Rydberg blockade on an 8-site fragment of the face-centred cubic lattice, at detuning Δ = 4

Among 8 atoms, the blockaded pairs are 1–3, 1–5, 1–6, 1–7, 2–4, 2–6, 3–5, 3–6, 3–8, 4–6, 5–7, 5–8, 6–7, 6–8, 7–8. No such pair may be doubly excited. In units of half the Rabi frequency, H = −Σ σˣᵢ − Δk on the allowed configurations, where k counts excited atoms and Δ = 4. Bound the lowest energy E₀.

Bounds, including those on Hψ/ψ, ⟨k⟩ and the cliques' levels, are rounded outwards (lower ones down, upper ones up). Widths come from the printed bounds.

Keeping the blockade only inside the cliques {1,7}, {2,4,6}, {3,5,8} enlarges the space, which can only lower the energy. Each clique is then a superatom whose drive grows as √size, with lowest level −(4 + √(16 + 4×3))/2 > −4.646 and −(4 + √(16 + 4×2))/2 > −4.45, so E₀ ≥ −2×4.646 − 4.45 = −13.742.

Off-diagonal elements are ≤ 0, so E₀ ≥ min Hψ/ψ for any ψ > 0 (Barta). The N(k) configurations with k excitations leave at most F(k) atoms free to be excited. Take ψ = 1.7ᵏ. Then Hψ/ψ (last column) is lowest for an excited set that leaves the most free:
k | N | such a set | its free atoms | F | −k/1.7 − 4k − 1.7F ≥
0 | 1 | {} | {1…8} | 8 | −13.6
1 | 8 | {2} | {1,3,5,7,8} | 5 | −13.09
2 | 13 | {1,8} | {2,4} | 2 | −12.58
3 | 4 | {1,2,8} | {} | 0 | −13.77
So this ψ gives E₀ ≥ −13.77. From above, ψ = 4.1ᵏ weights the rows by N×16.81ᵏ ≈ 1, 134, 3673, 19,000. The unrounded weights give ⟨k⟩ ≥ 2.827, so E₀ ≤ −(4 + 2/4.1)⟨k⟩ ≤ −12.68.

Now let ψ be any function of k. Barta gives E₀ ≥ −13.41 if every ratio r(k) = ψ(k+1)/ψ(k) has F(k)r(k) ≤ 13.41 − 4k − k/r(k−1). Rounding each down:
  r(0) = 13.41/8 → 1.676
  r(1) = (13.41 − 4 − 1/1.676)/5 → 1.762
  r(2) = (13.41 − 8 − 2/1.762)/2 → 2.137
and finally 13.41 − 12 − 3/2.137 ≈ 0.0062 ≥ 0. This is a tridiagonal eigenproblem with squared off-diagonals (k+1)F(k) = 8, 10, 6. Rayleigh's upper bound replaces F(k) by its mean (k+1)N(k+1)/N(k), giving 8, 2²×13/8 ≈ 6.50, 3²×4/13 ≈ 2.77.

Or each excited atom brings its own factor:
atoms | neighbours | factor | true occupation ≈
2, 4 | 2: {4,6} | 2.11 | 0.45
1, 3, 7, 8 | 1: {3,5,6,7} | 2.11 | 0.47
5 | 5: {1,3,7,8} | 0.37 | 0.0003
6 | 6: {1,2,3,4,7,8} | 0.37 | <0.0001
Of the 26 configurations, none is worse than the first of these three:
  {2,3,7} excited, none free: −12 − 3/2.11 ≥ −13.422
  {5,6} excited, none free: −8 − 2/0.37 ≥ −13.406
  none excited, all free: −6×2.11 − 2×0.37 ≥ −13.400
So E₀ ≥ −13.422, against −13.77 with one factor.

Barta's and Rayleigh's bounds, each optimized separately, with parameters counted after symmetry and widths relative to the 0.947724 that driving provably gains below −12:
  ψ(k), from the two tridiagonal eigenvalues (3 parameters): [−13.4052, −12.7092], 73%
  a factor per excited atom (4 parameters): [−13.4195, −12.9351], 51%
  × a function of k (6 parameters): [−13.0436, −12.9374], 11%
  × a factor per free atom (9 parameters): [−12.947726, −12.947724], <0.001%
  eigenvector (all 26 configurations): [−12.947725, −12.947724]

Eigenvectors also give E₀ ≥ −12.2545 at Δ = 3.75 and −13.6469 at 4.25. By concavity in Δ, the ground state's ⟨k⟩ lies between 4(12.947724 − 12.2545) = 2.772896 and 4(13.6469 − 12.947724) = 2.796704. So a measurement finds one of the 4 maximum independent sets with probability ≥ ⟨k⟩ − 2 ≥ 0.772896 (numerically 0.80).